Is there a complete gap above band 2 of a rectangular lattice with plane group p2mg?

An atom in the infinite continuum has H = −∇² + V with

V = 2 cos y − 2 sin x sin 2y.

The coordinates are the phases bᵢ·r of the cell's reciprocal basis, so ∇² = ∂x² + 0.75∂y², with energies in units of ħ²b₁²/2m. Reciprocal vectors G = (h, j) have integer entries, and |G|² = h² + 0.75j². Bound Δ = min E₃(k) − max E₂(k), over the whole Brillouin zone of the primitive cell.

Bounds are rounded outwards (lower ones down, upper ones up), and squared distances are rounded up. Percentages and bounds on Δ come from the printed numbers, unless marked “before rounding” or “by slope”.

Term by term V ≥ −(2×1 + 2×1) = −4, and subdividing the cell proves V ≥ v = −3.53. Treated as separate oscillators (uncertified), the wells give Δ ≈ 2.0.

well at (in units of π) | per primitive cell | V | curvatures κ | quanta √(2κ) | lowest level
(1/2, 1.20) | 2 | −3.52 | 1.91, 6.94 | 1.95, 3.73 | −0.68
(1/2, 0.32) | 2 | −0.74 | 1.81, 4.63 | 1.90, 3.04 | 1.73

Symmetry and time reversal leave 1/4 of the zone, a quadrilateral with corners Γ = (0, 0), Y = (0, 1/2), X = (1/2, 0) and S = (1/2, 1/2), where |k|² ≤ 7/16. Plane waves up to a cutoff give upper bounds. On the rest H(k) ≥ d(G) = (|G| − |k|max)² − 3.53. If every d exceeds 0.4, subtracting Σ V|G⟩⟨G|V/(d − 0.4) over them (Schur) gives a lower matrix, whose levels below 0.4 are lower bounds at every k. Where a coarse search puts the edges, the two matrices give:

G² up to | waves | least d | E₂ at Γ | E₃ at Γ
3 | 11 | (√4 − 0.661)² − 3.53 ≈ −1.7 | ≤ −0.640, no lower bound | ≤ −0.088, no lower bound
6.75 | 23 | (√7 − 0.661)² − 3.53 ≈ 0.41 | [−196.914, −0.777] | [−129.198, −0.202]
13 | 51 | (√15.75 − 0.661)² − 3.53 ≈ 7.4 | [−0.8353, −0.8329] | [−0.2722, −0.2698]
27 | 95 | (√27.75 − 0.661)² − 3.53 ≈ 17.7 | [−0.834040, −0.833998] | [−0.270931, −0.270902]

With 95 waves, the symmetry points and corners show that Δ ≤ −0.27 + 0.835 = 0.565:

k | levels for V = 0 | lower bands, roughly | E₂ | E₃
Γ | 0, 3/4 (×2) | −1.46 | [−0.835, −0.833] | [−0.271, −0.270]
Y | 3/16 (×2), 19/16 (×4) | −1.46 | [−0.836, −0.835] | [−0.270, −0.269]
X | 1/4 (×2), 1 (×4) | −1.25 | [−1.247, −1.246] | [0.303, 0.304]
S | 7/16 (×4) | −1.25 | [−1.246, −1.245] | [0.289, 0.290]

In between, use that H(k) − |k|² is affine in k. Cut the domain into six cells and freeze the two lowest states of each centre. Their top Ritz value is at least E₂ and convex in k, so the corners prove E₂ ≤ −0.739:

corners | top Ritz value there
Γ, Y, (1/4, 1/4) | −0.747, −0.749, −0.933
Γ, (1/4, 0), (1/4, 1/4) | −0.739, −0.989, −0.971
(1/4, 0), X, (1/4, 1/4) | −0.997, −1.220, −0.980
(1/4, 1/4), Y, (1/4, 1/2) | −0.970, −0.740, −0.989
(1/4, 1/4), (1/4, 1/2), S | −0.980, −0.996, −1.218
(1/4, 1/4), X, S | −0.991, −1.182, −1.181

For E₃, cut the domain afresh, and in each cell add to the lower matrix a large multiple of the projector on the centre's two lowest states. That has rank two, so the least eigenvalue μ is still at most E₃. For any point c, μ − |k − c|² is concave in k, so its least value at the corners bounds the whole cell. With rounded entries this gives E₃ ≥ −0.358:

corners | μ there | c | squared distance to c | least difference
Γ, Y, (1/4, 1/4) | −0.302, −0.301, −0.129 | (0, 0.25) | 0.047, 0.047, 0.063 | −0.349
Γ, (1/4, 0), (1/4, 1/4) | −0.358, −0.067, −0.072 | Γ | 0, 0.063, 0.110 | −0.358
(1/4, 0), X, (1/4, 1/4) | −0.060, 0.281, −0.066 | (0.25, 0.14) | 0.015, 0.078, 0.010 | −0.076
(1/4, 1/4), Y, (1/4, 1/2) | −0.072, −0.356, −0.070 | Y | 0.110, 0, 0.063 | −0.356
(1/4, 1/4), (1/4, 1/2), S | −0.066, −0.064, 0.266 | (0.25, 0.37) | 0.011, 0.013, 0.076 | −0.077
(1/4, 1/4), X, S | −0.071, 0.264, 0.248 | (1/4, 1/4) | 0, 0.110, 0.110 | −0.071

Conversely, E₂ ≥ −0.834040 at Γ and E₃ ≤ −0.270902 there too, so Δ ≤ 0.563138. The slack is the distance to that, as a share of its size. Now bisect the worst cell repeatedly, each half keeping its parent's bound if that is better. Here the corner values and distances aren't rounded. For comparison, the last column uses only that √(E + 3.53) has slope at most 1 in k, with at least as many cells.

cells | max E₂ ≤ | min E₃ ≥ | Δ ≥ | slack | time | Δ ≥, by slope
2 + 2 | −0.627 | −0.442 | 0.185 | 67% | 16 ms | −1.739
6 + 6 | −0.739 | −0.358 | 0.381 | 32% | 59 ms | −0.842
24 + 24 | −0.816 | −0.288 | 0.528 | 6.2% | 0.2 s | −0.005
100 + 100 | −0.8330 | −0.2716 | 0.5614 | 0.31% | 0.9 s | 0.347
400 + 400 | −0.833998 | −0.270931 | 0.563067 | 0.013% | 4.3 s | 0.485

So 0.563067 ≤ Δ ≤ 0.563138, and the gap is complete. Before rounding, the cutoff's uncertainty in the two levels behind the upper bound makes up nearly all of this interval. Discarding the cells whose bounds rule them out puts the minimum within 0.25 of Γ, up to symmetry. The oscillator estimate is about 3.6 times the gap.

The same proof at other depths gives:

V scaled by | max E₂ | min E₃ | Δ
0.25 | [0.652, 0.653] | [0.471, 0.472] | [−0.182, −0.180]
0.5 | [0.257, 0.258] | [0.482, 0.484] | [0.224, 0.227]
0.75 | [−0.265, −0.263] | [0.147, 0.149] | [0.410, 0.414]
1 | [−0.834040, −0.833998] | [−0.270931, −0.270902] | [0.563067, 0.563138]

The gap opens between 0.25 and 0.5 times this depth.